Two proposed lower bounds for 6 electrons (4 up, 2 down) in a 2D trap

In the 2D continuum and in oscillator units, 6 electrons (4 up, 2 down) have H = Σ (pᵢ² + rᵢ²)/2 + Σ 3/rᵢⱼ, with 15 pairs. E is the lowest energy.
Test these claims.
(a) Use 1/r ≥ 3/(2·2.9) − r²/(2·2.9³) and Σ rᵢⱼ² ≤ 6Σ rᵢ², then fill the softened oscillator: E ≥ 11·√(1 − 18/2.9³) + 67.5/2.9.
(b) Use 1/r ≥ 3/(2·2.9) − r²/(2·2.9³). An antisymmetric state of 6 fermions needs 8 quanta, so E ≥ 1 + 13·√(1 − 18/2.9³) + 67.5/2.9.

Final and intermediate bounds are rounded outwards (lower ones down, upper ones up) unless marked otherwise, with their coefficients rounded in the safe direction. Gaps come from the printed bounds.

1. A determinant. Fill the unit oscillator's orbitals, labelled by right and left circular quanta: (0,0) (1,0) (0,1) (2,0) for spin up; (0,0) (1,0) for spin down. The pair distribution follows from the form factors ⟨a|e^(ik·r)|b⟩, quoted without e^(−x/2), where x = k²/2. Each mode contributes the Laguerre polynomial Lₙ(y) on the diagonal, and the squared modulus (m!/n!)y^(n−m)[Lₘ^(n−m)(y)]² between m < n quanta, with y = x/2. The squared form factors between different orbitals are x/2 for (0,0)(1,0), (0,0)(0,1); x²/8 for (0,0)(2,0); x²/4 for (1,0)(0,1); x − x²/2 + x³/16 for (1,0)(2,0); x³/16 for (0,1)(2,0).
The diagonal form factors sum to 6 − 5x/2 + x²/8, whose square is 36 − 30x + 31x²/4 − 5x³/8 + x⁴/64.
Exchange removes the sum of all squared moduli, 4 + 3x²/2 + x⁴/64 (spin up) and 2 + x²/4 (spin down).
Halving the rest, Σ⟨e^(ik·rᵢⱼ)⟩ = (15 − 15x + 3x² − 5x³/16)e^(−x). By Fourier transformation, xʲe^(−x) adds to ⟨rˢ⟩ the Gaussian's value times (−s/2)(1 − s/2)…(j − 1 − s/2).
In Σ⟨1/rᵢⱼ⟩ the powers of x count as 1, 1/2, 3/4, 15/8 times √(π/2), which gives (15 − 15/2 + 9/4 − 75/128)·√(π/2) ≤ 11.486.
No particle can lose a quantum, so the centre of mass is in its ground state, and the relative motion has the oscillator energy 5 + 5 = 10, half of it kinetic.

2. The upper bound. Stretching only the relative coordinates by t gives ⟨H⟩ ≤ 1 + 5/t² + 5t² + 34.458/t. At t = 1.6, E ≤ 37.29.

3. A bound that holds. 1/r is convex in r², so 1/r ≥ 3/(2d) − r²/(2d³) for any d > 0, which leaves a solvable oscillator. The sum of rᵢⱼ² is the particle number times the sum of squared distances from the centre of mass, so only the relative modes soften, to a frequency Ω. Here Ω² = 1 − 18/d³ and the constant is 67.5/d. Filling shells, the relative modes give at least 10Ω. At and near the optimized d:
d = 2.9: Ω = √(1 − 18/2.9³) ≥ 0.5118 and E ≥ 1 + 10·0.5118 + 67.5/2.9 ≥ 29.39
d = 3.6: Ω = √(1 − 18/3.6³) ≥ 0.7837 and E ≥ 1 + 10·0.7837 + 67.5/3.6 ≥ 27.58

4. The claims.
(a) comes to 28.90 (rounded down), and is sound. It softens the centre of mass too, which step 3 avoids.
(b) comes to about 30.93, which the bounds here don't decide. The argument fails. The spatial function is antisymmetric only within the 4 up and the 2 down, which needs five quanta.

Result: 29.39 ≤ E ≤ 37.29. Relative to the trial energy's rise above the free level, 37.29 − 11 = 26.29, the gaps are 30.0% (tangent) and 31.9% (claim (a)).